A moment bootstrap for the t–J model on a chain with four-rings, hexagons and four sites per cell at n = 1/2

Spin-½ electrons move on an infinite one-dimensional lattice with sites A, B, C and D in each cell, and the operators c are projected so that no site is doubly occupied. Each cell's bonds, with the far end's cell offset in brackets, are of three types:
  α: A–B, C–D
  β: A–C, B–D
  γ: B–D(1), C–A(1)
Each site has three bonds.

  H = Σ_bonds [−t T_ij + J(S_i·S_j − (1/4) n_i n_j)],

with T_ij = Σ_σ (c†_iσ c_jσ + h.c.), n_i = n_i↑ + n_i↓ and S_i the spin at i. Here t = 1 and J = 1. There are n = 1/2 electrons per site, or 2 per cell, and e is the ground-state energy per site. Which families of operators raise the lower bound on e most?

Bounds on e are rounded outwards (lower ones down, upper ones up), and a tiny safety margin can shift even round values. Gaps and percentages come from the rounded bounds.

For any operators O_a, the matrix ⟨O_a† O_b⟩ is positive semidefinite. The expectation values (moments) of a ground state averaged over the symmetries of H obey this. So the least energy of all symmetric moments that do, and that have the given density, is a lower bound, which a sum of squares certifies. Sites are named by position, so B1 is site B of cell 1. The equation of motion
  [c↑(A1), H] = −[c↑(C0) + c↑(B1) + c↑(C1)] − 0.25 [n(C0) + n(B1) + n(C1)] c↑(A1) + 0.5([S(C0) + S(B1) + S(C1)]·σ c(A1))↑ + 0.5 n(A1) [c↑(C0) + c↑(B1) + c↑(C1)] − (S(A1)·σ [c(C0) + c(B1) + c(C1)])↑
suggests which O to try, with σ the Pauli matrices.

Positive density matrices on single bonds, kept throughout, give e ≥ −1.5001. At that optimum the amplitudes g = ⟨c†_i↑ c_j↑⟩ around a site have Σg² = 3 × 0.250² ≈ 0.188, about at Pauli's limit ⟨n↑⟩(1 − ⟨n↑⟩) = 0.250 × 0.750 ≈ 0.188. Operators are taken from windows: those of radius 0 to 3, counted in bonds, around the sites B0 D1 hold 2, 6, 12 and 16 sites. Taking as O every c_i and c†_i in the largest window gives −1.2130. That optimum has Σg² = 2 × 0.173² + 0.117² ≈ 0.074. The site is empty, spin up or spin down with probabilities 0.500, 0.250 and 0.250, and Cauchy–Schwarz limits Σg² to 0.500 × 0.250 ≈ 0.125. With windows of radius 0, 1, 2 and 3 this bound is −1.5001, −1.3470, −1.2171 and −1.2130.

Upper bounds come from trial states. Uncorrelated sites, filled at random, have energy −0.09375. A Fermi sea with one fixed spin direction on each site (a net spin of 0.25 per site) gives e ≤ −0.7817. Matrix-product states of bond dimension 16, 40 and 100 give e ≤ −0.9400, −0.9419 and −0.9420. A gap is the distance from a lower bound to −0.9420, relative to the energy −0.09375 + 0.9420 ≈ 0.8483 gained over the uncorrelated sites.

Each round now tries every remaining family and keeps the best. One-site operators fill the window of radius 3, and the others that of radius 2, which has 14 bonds. Here a pair i, j is a bond; l is two bonds from i; ñ_i = n_i − 2/3. Adjoints and all spin components are included. The 5-site ρ is the density matrix of the sites A0 B0 C0 D0 A1. A ground state also has ⟨[H, O]⟩ = 0, which is tried for number-conserving O of low degree whose equation needs no new moments. Each entry is the rise of the rounded lower bound, in percent of the distance 0.2710 from −1.2130 to the upper bound, and 0 stands for anything under 0.05.
family | new moments at first | round 1 | round 2 | round 3 | round 4
{n_i, S_i, c†_i c_j} | 174 | 25.5 | 0.6 | 0.8 | 0.1
c_i c_j | 44 | 0 | 0 | 0 | 0
ñ_i c_j | 122 | 4.7 | 4.6 | 1.7 | 0.5
S_i c_j | 186 | 72.8 | 8.9 | kept | kept
S_i S_j | 60 | 0 | 0 | 0 | 0
ñ_i ñ_j | 24 | 0 | 0 | 0 | 0
c†_i c_l | 185 | 0 | 0 | 0 | 0
c_i c_l | 112 | 0 | 0 | 0 | 0
S_i c_l | 384 | 0.1 | 6.6 | 4.9 | kept
5-site ρ | 528 | 73.2 | kept | kept | kept
⟨[H, O]⟩ = 0 | 0 | no equations | 0 | 0.2 | 0
Once 5-site ρ is in, the gain from S_i c_l grows from 0.1% to 6.6%. Most of what S_i c_j offered in round 1 is also supplied by 5-site ρ. Most of what {n_i, S_i, c†_i c_j} offered in round 1 is also supplied by 5-site ρ.

In the ladder each row adds to those above it. The last columns are some uncertified means at one optimum. Sums and limits use their unrounded values.
added | moments | largest matrix | seconds for this solve alone | lower bound | gap | T_ij on α | S_i·S_j on α | T_ij on β | T_ij on γ | S_i·S_j on γ | Σg² | its Cauchy–Schwarz limit
bonds only | 10 | 2 | <0.1 | −1.5001 | 66% | 1.000 | 0.000 | 1.000 | 1.000 | 0.000 | 0.188 | 0.125
c_i | 28 | 16 | <0.1 | −1.2130 | 32% | 0.692 | −0.116 | 0.692 | 0.468 | −0.199 | 0.074 | 0.125
5-site ρ | 556 | 30 | 0.5 | −1.0147 | 8.6% | 0.523 | −0.097 | 0.523 | 0.594 | −0.063 | 0.056 | 0.125
S_i c_j | 696 | 44 | 0.7 | −0.9906 | 5.7% | 0.562 | −0.092 | 0.562 | 0.470 | −0.070 | 0.053 | 0.125
S_i c_l | 1257 | 88 | 4 | −0.9773 | 4.2% | 0.559 | −0.092 | 0.559 | 0.454 | −0.060 | 0.052 | 0.125
ñ_i c_j | 1557 | 116 | 5 | −0.9759 | 4.0% | 0.557 | −0.093 | 0.557 | 0.455 | −0.059 | 0.052 | 0.125
all the others at once | 2334 | 117 | 10 | −0.9734 | 3.7% | 0.559 | −0.092 | 0.559 | 0.445 | −0.059 | 0.052 | 0.125

From the bound −0.9759 after round 4, leaving out c_i costs 0.0689; S_i c_j costs 0.0160; S_i c_l costs 0.0101; 5-site ρ costs 0.0098; ñ_i c_j costs 0.0014.

The gap 0.0314 of the best bound splits among the terms of H by the difference of their uncertified means:
term | coefficient per site | mean in the bound | in the best trial state | part of the gap
T_ij on α bonds | −0.5 | 0.559 | 0.640 | −0.041
S_i·S_j on α bonds | 0.5 | −0.0921 | −0.0923 | −0.0001
n_i n_j on α bonds | −0.125 | 0.179 | 0.156 | 0.003
T_ij on β bonds | −0.5 | 0.559 | 0.640 | −0.041
S_i·S_j on β bonds | 0.5 | −0.0921 | −0.0923 | −0.0001
n_i n_j on β bonds | −0.125 | 0.179 | 0.156 | 0.003
T_ij on γ bonds | −0.5 | 0.445 | 0.237 | 0.104
S_i·S_j on γ bonds | 0.5 | −0.059 | −0.043 | 0.008
n_i n_j on γ bonds | −0.125 | 0.200 | 0.243 | −0.005

Result: −0.9734 ≤ e ≤ −0.9420, a gap of 3.7%. The best mean-field energy found, −0.7817, is too high by 0.1603 to 0.1917.